Spin conditions in density-matrix bounds: the H₇⁻ chain at 1 Å, (8e, 7o)

The 7 protons lie in order on a line, with the spacing 1 Å. H is the Coulomb Hamiltonian of 8 electrons in the 7 natural orbitals of a CASSCF/cc-pVDZ solution, averaged equally over ³B₁u and ¹Ag. This finite model is defined by its integrals in double precision, and its lower bounds say nothing about the continuum.

Orbitals (D2h labels; main atomic weights):
1 (ag): σ; H3/H5 1s 43%, H4 1s 26%, H2/H6 1s 24%
2 (b₁u): σ; H2/H6 1s 49%, H1/H7 1s 26%
3 (ag): σ; H1/H7 1s 46%, H2/H6 1s 24%, H4 1s 24%
4 (b₁u): nonbonding σ; H1/H7 1s 52%, H3/H5 1s 43%
5 (ag): σ*; H1/H7 1s 37%, H2/H6 1s 28%, non-valence 12%
6 (b₁u): σ*; H2/H6 1s 46%, H3/H5 1s 30%
7 (ag): σ*; H3/H5 1s 42%, H4 1s 28%, non-valence 12%

The determinant Φ with occupations |2221100⟩ and unpaired spins up lies at −3.6433 hartree. E is H's lowest triplet eigenvalue, in millihartree (mEh) from there, and −E will be called the correlation energy. How much does each way of imposing the spin tighten the lower bound, and can the bounds order the triplet and the singlet of this H?

Energy bounds are rounded outwards (lower ones down, upper ones up). The gaps and percentages that follow come from the printed numbers.

⟨H⟩ is linear in the one- and two-electron density matrices (the moments), so its minimum under conditions that every state obeys is a lower bound, here certified in interval arithmetic. The minimizing moments are called the optimum. With annihilators a, occupations n = a†a and their total N, ⟨B†B⟩ ≥ 0 for any linear combination B of monomials aa (D), a†a† (Q) or a†a (G). For aaa (T1) or a†aa (T2), the three-electron terms cancel in ⟨B†B + BB†⟩ ≥ 0. T2′ is ⟨B†B + CC†⟩ ≥ 0, where C is of type a†aa and B adds single annihilators to it.

Full CI (300 ³B₁u functions) gives a state Ψ with the leading weights |2221100⟩ 0.945, |2212010⟩ 0.011, |2211200⟩ 0.0055, |2121110⟩ 0.0050, |2210210⟩ 0.0033, |2220110⟩ 0.0029 and occupations 1.989, 1.980, 1.964, 1.009, 0.999, 0.041, 0.018. Ψ proves E ≤ −56.499 and is numerically exact, so a lower bound's gap to that is its own slack. The lowest singlet (¹Ag, led by |2222000⟩ 0.936, |2220200⟩ 0.020) is at most −184.041, the lowest quintet (⁵Ag, led by |2211110⟩ 0.949, |2121101⟩ 0.013) is at most 412.4 and the lowest septet (⁷B₁u, led by |2111111⟩ 0.994, |1121111⟩ 0.0055) is at most 1200.8.

With only ⟨X(N − 8)⟩ = 0, for X = 1 or a†a, every spin is admitted, so the singlet caps the bound at −184.041. ⟨X(S_z − 1)⟩ = 0 admits every S ≥ 1. ⟨S²⟩ = 2 on spin-averaged moments admits mixtures, such as 2/3 singlet and 1/3 quintet (2/3×0 + 1/3×6 = 2). Those trial states give 2/3×(−184.041) + 1/3×412.4 ≈ 14.8, which is above E, so this mixture does no harm. One can also fix ⟨S²⟩ together with any S_z of the triplet. In the top component, S_z = 1, which is Ψ's and has 5 ↑ and 3 ↓ electrons, ⟨S₋S₊⟩ = 2 − 1×2 = 0, so ⟨XS₊⟩ = 0 as well.

Lower bounds on E, with gaps over the correlation energy (– was not run):
imposed | moments | DQG | DQG+T1 | DQG+T1+T2′ | seconds | ⟨S²⟩ at DQG
no spin | 353 | −195.1 (245%) | −187.7 (232%) | −184.3 (226%) | 0.08/0.2/1.2 | 0.01
S², averaged | 353 | −77.1 (36%) | −66.79 (18%) | −59.83 (5.9%) | 0.07/0.2/1.2 | 2.00
S_z = 1 alone | 903 | −62.90 (11%) | −58.120 (2.9%) | – | 0.5/0.9 | 2.00
S², S_z = 0 | 903 | −75.07 (33%) | −65.13 (15%) | – | 0.5/0.9 | 2.00
S², S_z = 1, S₊ | 903 | −62.78 (11%) | −58.059 (2.8%) | −56.621 (0.22%) | 0.5/0.9/6.4 | 2.00

The top component closes 70% of the averaged DQG gap.

Even in the top component, the DQG optimum violates T1, for example on orbitals 1, 3 [σ] and 7 [σ*]. For B = a₇↓a₃↓a₁↑ (braces are anticommutators), {B†, B} = n₁↑n₃↓n₇↓ + (1−n₁↑)(1−n₃↓)(1−n₇↓) = 1 − n₁↑ − n₃↓ − n₇↓ + n₁↑n₃↓ + n₁↑n₇↓ + n₃↓n₇↓ has the mean 0.0015 in Ψ, but −0.0009 in that optimum. Alone, this inequality gains next to nothing.

There too, the DQG optimum violates T2, for example on orbitals 1, 2 [σ], 4 [nonbonding σ] and 5, 6 [σ*]. Take B₁ = a†₁↑a₆↓a₄↓, B₂ = a†₁↑a₄↓a₂↓ and B₃ = a†₁↑a₅↓a₁↓.
rounded mean of | Ψ | DQG
{B₁†, B₁} = (1−n₁↑)n₄↓n₆↓ + n₁↑(1−n₄↓)(1−n₆↓) = n₁↑ − n₁↑n₄↓ − n₁↑n₆↓ + n₄↓n₆↓ | 0.96631 | 0.96055
{B₂†, B₂} = (1−n₁↑)n₂↓n₄↓ + n₁↑(1−n₂↓)(1−n₄↓) | 0.00704 | 0.00492
{B₃†, B₃} = (1−n₁↑)n₁↓n₅↓ + n₁↑(1−n₁↓)(1−n₅↓) | 0.00457 | 0.00222
{B₁†, B₂} = −[(1−n₁↑)n₄↓ − n₁↑(1−n₄↓)]a†₆↓a₂↓ = (n₁↑ − n₄↓)a†₆↓a₂↓ | −0.03830 | −0.03747
{B₁†, B₃} = [(1−n₁↑) + n₁↑]a†₄↓a†₆↓a₅↓a₁↓ = a†₄↓a†₆↓a₅↓a₁↓ | −0.00152 | −0.00214
{B₂†, B₃} = [(1−n₁↑) + n₁↑]a†₂↓a†₄↓a₅↓a₁↓ = a†₂↓a†₄↓a₅↓a₁↓ | 0.00219 | 0.00326
For B = B₁ + 18B₂ − 22B₃, the last column gives ⟨B†B + BB†⟩ = 0.96055 + 324×0.00492 + 484×0.00222 − 36×0.03747 + 44×0.00214 − 792×0.00326 = −0.20757, against 2.41275 in Ψ. Alone, this 3×3 block gains next to nothing.

With averaged moments, the DQG optimum violates T1, for example on orbitals 3 [σ], 4 [nonbonding σ] and 5, 6 [σ*]. Take B₁ = a₅↑a₄↑a₃↓ and B₂ = a₆↑a₄↓a₄↑.
rounded mean of | averaged Ψ | DQG
{B₁†, B₁} = n₃↓n₄↑n₅↑ + (1−n₃↓)(1−n₄↑)(1−n₅↑) = 1 − n₃↓ − n₄↑ − n₅↑ + n₃↓n₄↑ + n₃↓n₅↑ + n₄↑n₅↑ | 0.3243 | 0.3291
{B₂†, B₂} = n₄↑n₄↓n₆↑ + (1−n₄↑)(1−n₄↓)(1−n₆↑) | 0.0117 | 0.0029
{B₁†, B₂} = −[n₄↑ + (1−n₄↑)]a†₃↓a†₅↑a₆↑a₄↓ = −a†₃↓a†₅↑a₆↑a₄↓ | 0.0361 | 0.0418
In the last column the cross term's size exceeds the Cauchy–Schwarz limit √(0.3291×0.0029) = 0.0309. For B = B₁ − 6B₂, ⟨B†B + BB†⟩ = 0.3291 + 36×0.0029 − 12×0.0418 = −0.0681, against 0.3123 in the averaged Ψ.

The singlet is bounded with averaged moments and ⟨S²⟩ = 0. With the top component's bounds and the two trial energies, that encloses its height above the triplet.
conditions | singlet ≥ | at least | at most
DQG | −194.48 | −194.48 − (−56.499) = −137.981 | −184.041 − (−62.78) = −121.261
DQG+T1 | −187.12 | −187.12 − (−56.499) = −130.621 | −184.041 − (−58.059) = −125.982
DQG+T1+T2′ | −184.294 | −184.294 − (−56.499) = −127.795 | −184.041 − (−56.621) = −127.420
DQG proves that the singlet is the lower of the two in these orbitals, and the last rung pins the splitting to a width of 0.375, or 0.29% of the trial energies' difference.